Pairing of 6 active protons in orbits of a spherical Nilsson potential: quasi-spin bounds

Above a frozen core, the model keeps five levels (0f7/2, 0f5/2, 1p3/2, 1p1/2, 0g9/2) at ε = 0, 3.4, 3.8, 5.3, 6.7 MeV, with room for Ω = 4, 3, 2, 1, 5 time-reversed pairs. All 6 protons are paired (seniority 0). With p_j pairs in level j, and S₊ = Σ S_j₊ creating a pair in any state,
H = 6.8 p₂ + 7.6 p₃ + 10.6 p₄ + 13.4 p₅ − G S₊S₋, G = 1 MeV.
Bound the lowest energy E in this sector.

Bounds are rounded outwards (lower ones down, upper ones up), and the terms that go into them to the safe side. Gaps come from the printed numbers, unless stated otherwise.

The levels are quasi-spins 2, 3/2, 1, 1/2, 5/2, with S_j₊S_j₋ = p_j(Ω_j − p_j + 1). The Fermi sea p = (3, 0, 0, 0, 0) gives E ≤ 0 − 1·(3·2) = −6. The total quasi-spin is ≤ 15/2, so its Casimir gives S₊S₋ ≤ 3·13 = 39 and E ≥ 0 − 1·39 = −39. The state φ that attains 39 fills each level to 1/5, and has energy (1/5)·113.2 − 39 ≤ −16.36.

Schur complement. The state φ draws 3 of 15 places without replacement, so its energy variance is (3·12/14)·[1264.4/15 − (113.2/15)²] ≤ 70.306. Orthogonal to φ the quasi-spin is ≤ 13/2, so S₊S₋ ≤ 2·12 and H ≥ 0 − 1·24 = −24. The lower root of (−16.36 − E)(−24 − E) = 70.306 gives E ≥ −29.40.

Cooper pairs as bosons. Since p_j ≥ S_j₊S_j₋/Ω_j, Cauchy–Schwarz shows that each pair has at least the energy z, for any z < 0 with G Σ Ω_j/(2ε_j − z) ≤ 1. At z = −9.37 that sum is 1·(4/9.37 + 3/16.17 + 2/16.97 + 1/19.97 + 5/22.77) < 1, so E ≥ 3·(−9.37) ≥ −28.11.

Two-level pieces. Write H as a sum of four pieces, each with one step of the spectrum and a share of G, so that E is at least the sum of their minima. With q pairs above level k, a piece is tridiagonal in q, for two quasi-spins that Perron–Frobenius makes maximal.
k | piece | quasi-spins | q | lowest ≥
1 | 6.8 q − 0.61 S₊S₋ | 2, 11/2 | 0 to 3 | −11.908
2 | 0.8 q − 0.06 S₊S₋ | 7/2, 4 | 0 to 3 | −1.492
3 | 3 q − 0.19 S₊S₋ | 9/2, 3 | 0 to 3 | −5.337
4 | 2.8 q − 0.14 S₊S₋ | 5, 5/2 | 0 to 3 | −4.082
Piece 1 has diagonal (−3.66, −3.57, −1.04, 3.93) and off-diagonal −0.61·(√66, √120, √108). Shifted by 11.908, its pivots are 8.25, 5.36, 2.54, 0.0049 > 0.
Piece 2 has diagonal (−0.9, −0.4, 0.34, 1.32) and off-diagonal −0.06·(√120, √168, √126). Shifted by 1.492, its pivots are 0.592, 0.362, 0.163, 0.021 > 0.
Piece 3 has diagonal (−3.99, −1.18, 2.39, 6.72) and off-diagonal −0.19·(√126, √160, √108). Shifted by 5.337, its pivots are 1.35, 0.780, 0.323, 0.0019 > 0.
Summing all four, E ≥ −22.82.

Barta. No off-diagonal element of H is positive, so E is at least the least local energy Hψ/ψ of any ψ > 0. With the amplitude Π x_j^p_j on each placement of the 3 pairs, Hψ/ψ = Σ 2ε_j p_j − G[3 + (Σ p_j/x_j)(Σ (Ω_j − p_j) x_j)]. For x = 1, 0.579, 0.552, 0.468, 0.411, the five lowest of the 29 fillings p and the highest are
(0, 0, 0, 0, 3): 40.2 − 1·(3 + 7.3·8.131) ≥ −22.16
(0, 0, 0, 1, 2): 37.4 − 1·(3 + 7.003·8.074) ≥ −22.15
(0, 3, 0, 0, 0): 20.4 − 1·(3 + 5.1814·7.627) ≥ −22.12
(0, 2, 1, 0, 0): 21.2 − 1·(3 + 5.266·7.654) ≥ −22.11
(0, 1, 2, 0, 0): 22 − 1·(3 + 5.3504·7.681) ≥ −22.10
(2, 0, 0, 0, 1): 13.4 − 1·(3 + 4.434·6.953) ≥ −20.43
So E ≥ −22.16.

The projected BCS state (S₁₊ + 0.58 S₂₊ + 0.55 S₃₊ + 0.46 S₄₊ + 0.4 S₅₊)³|0⟩/3! has a squared norm of about 34.3, the t³ coefficient of (1 + t)⁴ (1 + 0.3364 t)³ (1 + 0.3025 t)² (1 + 0.2116 t) (1 + 0.16 t)⁵. It has ⟨p⟩ ≈ 1.63, 0.514, 0.312, 0.112, 0.433 and, from unrounded values, Σ 2ε_j⟨p_j⟩ ≤ 12.85726 and ⟨S₊S₋⟩ ≥ 34.09681, so E ≤ 12.85726 − 1·34.09681 ≤ −21.2395. Barta's least and greatest local energies Hψ/ψ for a converged ψ > 0 (29 components, 10 ms) give −21.2471 ≤ E ≤ −21.2470, with ⟨p⟩ ≈ 1.63, 0.516, 0.313, 0.113, 0.429. That upper bound is a gain of 15.247 MeV on the sea, of which this projected state misses 0.049%.

The column G = 1 gives the gap from each lower bound above to −21.2470, as a share of that gain. The other two use their own gains, and retuned, unrounded bounds.
method | G = 0.25 | G = 1 | G = 4 | time
Casimir | 1252% | 116% | 19% | <1 ms
Schur | 1159% | 53% | 0.55% | <1 ms
bosons | 166% | 45% | 13% | 0.1 s
two-level pieces | 59% | 10% | 0.43% | 40 ms
Barta | 67% | 6.0% | 0.19% | 30 ms